Cutting a C₂₁H₁₃ radical with four hexagons and one heptagon into fragments: lower bounds in the Hubbard model

The molecule is C₂₁H₁₃, with the SMILES [CH]1c2ccccc2-c2cccc3ccc4cccc1c4c23. Its 21 carbons, numbered in that order, have one π orbital each, and the 25 bonds are 1–2–…–21, 1–19, 2–7, 8–21, 12–21 and 15–20. The Hamiltonian is H = −t Σ hᵢⱼ + U Σ nᵢ↑nᵢ↓, where hᵢⱼ = Σσ (c†ᵢσ cⱼσ + h.c.) hops along a bond. Here t = 1 and U = 2, so energies are in units of t.

We bound E₀, the lowest energy of this finite lattice model with 21 π electrons, using interacting pieces of at most seven atoms.

Bounds are rounded outwards (lower ones down, upper ones up), unless marked “about”. Gaps and percentages come from the printed numbers.

From above, the best determinant found gives −18.875 and a matrix-product state of bond dimension 300 gives E₀ ≤ −20.121, with a hopping energy of −27.9. For a lower bound, put xᵢ = nᵢ − 1 and qᵢ = xᵢ²/2. Since Σxᵢ = 0, the on-site terms equal 2Σqᵢ, and any multiple μΣxᵢ can be subtracted. If H is cut into pieces, E₀ is at least the sum of their lowest eigenvalues, each taken over all electron numbers N and spins S (Anderson's bound).

Start with the hexagons and heptagons. Each term is shared equally among those of the five pieces that contain it. Here μ = 0. Like pieces share a row.

piece | how many | N, S | energy ≥
−(h₁₂ + h₁,₁₉ + h₇₈) − (1/2)(h₂₇ + h₈,₂₁ + h₁₉,₂₀ + h₂₀,₂₁) + 2q₁ + q₂ + q₇ + q₈ + q₁₉ + (2/3)(q₂₀ + q₂₁) | 1 | 6, 0 | −4.889
−(h₂₃ + h₃₄ + h₄₅ + h₅₆ + h₆₇) − (1/2)h₂₇ + q₂ + q₇ + 2(q₃ + q₄ + q₅ + q₆) | 1 | 6, 0 | −5.221
−(h₈₉ + h₉,₁₀ + h₁₀,₁₁ + h₁₁,₁₂) − (1/2)(h₈,₂₁ + h₁₂,₂₁) + q₈ + q₁₂ + 2(q₉ + q₁₀ + q₁₁) + (2/3)q₂₁ | 2 | 6, 0 | −4.785
−(h₁₂,₁₃ + h₁₃,₁₄ + h₁₄,₁₅) − (1/2)(h₁₂,₂₁ + h₁₅,₂₀ + h₂₀,₂₁) + q₁₂ + q₁₅ + 2(q₁₃ + q₁₄) + (2/3)(q₂₀ + q₂₁) | 1 | 6, 0 | −4.435

So E₀ ≥ −4.889 − 5.221 − 2×4.785 − 4.435 = −24.115. The pieces' ground states disagree: ⟨h₈,₂₁⟩ is 0.92 in {1, 2, 7, 8, 19, 20, 21} but 1.23 in {8, 9, 10, 11, 12, 21} (the trial state has 1.01), and ⟨q₂₁⟩ is 0.192 in {8, 9, 10, 11, 12, 21} but 0.226 in {1, 2, 7, 8, 19, 20, 21} (the trial state has 0.197). Moving a little of a term to the piece where it contributes the higher energy raises the sum.

The next table tunes the shares, then adds a free-electron piece that spans the whole graph (its minimum is −Σ|one-electron levels|), and then lets overlapping pieces trade terms Sᵢ·Sⱼ, xᵢxⱼ and longer hops that cancel in the sum. Each entry has its own tuned μ.

pieces | how many | atoms in each | equal | tuned | free piece | trades | gap/hopping energy | seconds
bonds | 25 | 2 | −40.62 | −40.60 | −26.84 | −26.84 | 24% | 3.7
stars (an atom and its neighbours) | 21 | 3–4 | −25.11 | −23.18 | −22.97 | −22.87 | 9.9% | 8.0
connected triples | 37 | 3 | −27.81 | −26.41 | −23.93 | −23.86 | 13% | 19
hexagons and heptagons | 5 | 6–7 | −24.10 | −23.88 | −22.58 | −22.40 | 8.2% | 53
connected sets of four | 64 | 4 | −28.20 | −22.88 | −22.69 | −21.90 | 6.4% | 130
bonds with all their neighbours | 25 | 4–6 | −25.22 | −22.68 | −22.48 | −21.19 | 3.8% | 100

For the bonds with all their neighbours, the three steps remove 50%, 4% and 25% of the equal shares' gap. The connected sets of four end above the hexagons and heptagons, although the latter have up to seven atoms. Without the free piece, the tuned bonds do worse than simply dropping U, which gives about −29.23.

Here is a whole certificate on the hexagons and heptagons, with the shares from the column “free piece” rounded. Here μ = 0. A piece's slack is its mean in the trial state less its bound.

piece | copies | N, S | energy ≥ | slack
−0.5(h₁₂ + h₁,₁₉) − 0.3(h₂₇ + h₇₈ + h₈,₂₁) − 0.4(h₁₉,₂₀ + h₂₀,₂₁) + 2q₁ + q₂ + q₁₉ + 0.7q₇ + 0.9q₈ + 1.4(q₂₀ + q₂₁) | 1 | 7, 1/2 | −1.791 | 0.757
−0.5(h₂₃ + h₆₇) − 0.1h₂₇ − 0.9(h₃₄ + h₄₅) − 0.8h₅₆ + q₂ + 2(q₃ + q₄ + q₅ + q₆) + 1.3q₇ | 1 | 6, 0 | −2.915 | 0.277
−0.5(h₈₉ + h₁₁,₁₂) − 0.1(h₈,₂₁ + h₁₂,₂₁) − 0.9(h₉,₁₀ + h₁₀,₁₁) + 1.1q₈ + 2(q₉ + q₁₀ + q₁₁) + 0.9q₁₂ − 0.1q₂₁ | 1 | 6, 0 | −2.395 | 0.213
−0.6(h₁₂,₁₃ + h₁₄,₁₅) − 0.2(h₁₂,₂₁ + h₁₅,₂₀) − 0.9h₁₃,₁₄ − 0.1h₂₀,₂₁ + 1.1q₁₂ + 2(q₁₃ + q₁₄) + 1.2q₁₅ + 0.7(q₂₀ + q₂₁) | 1 | 6, 0 | −1.981 | 0.426
−0.5(h₁₅,₁₆ + h₁₈,₁₉) − 0.1h₁₅,₂₀ − 0.9(h₁₆,₁₇ + h₁₇,₁₈) + 0.8q₁₅ + 2(q₁₆ + q₁₇ + q₁₈) + q₁₉ − 0.1q₂₀ | 1 | 6, 0 | −2.326 | 0.246
−0.5(h₁₂ + h₁,₁₉ + h₂₃ + h₆₇ + h₈₉ + h₁₁,₁₂ + h₁₅,₁₆ + h₁₈,₁₉ + h₂₀,₂₁) − 0.6(h₂₇ + h₈,₂₁ + h₁₉,₂₀) − 0.1(h₃₄ + h₄₅ + h₉,₁₀ + h₁₀,₁₁ + h₁₃,₁₄ + h₁₆,₁₇ + h₁₇,₁₈) − 0.2h₅₆ − 0.7(h₇₈ + h₁₂,₂₁ + h₁₅,₂₀) − 0.4(h₁₂,₁₃ + h₁₄,₁₅) | 1 | free | −11.268 | 0.635

So E₀ ≥ −1.791 − 2.915 − 2.395 − 1.981 − 2.326 − 11.268 = −22.676. The slacks add up to 2.554, which is this certificate's gap up to rounding, and 30% of that lies in the piece on {1, 2, 7, 8, 19, 20, 21}. The best entry in the table of all the cuts gives −21.19 ≤ E₀ ≤ −20.121.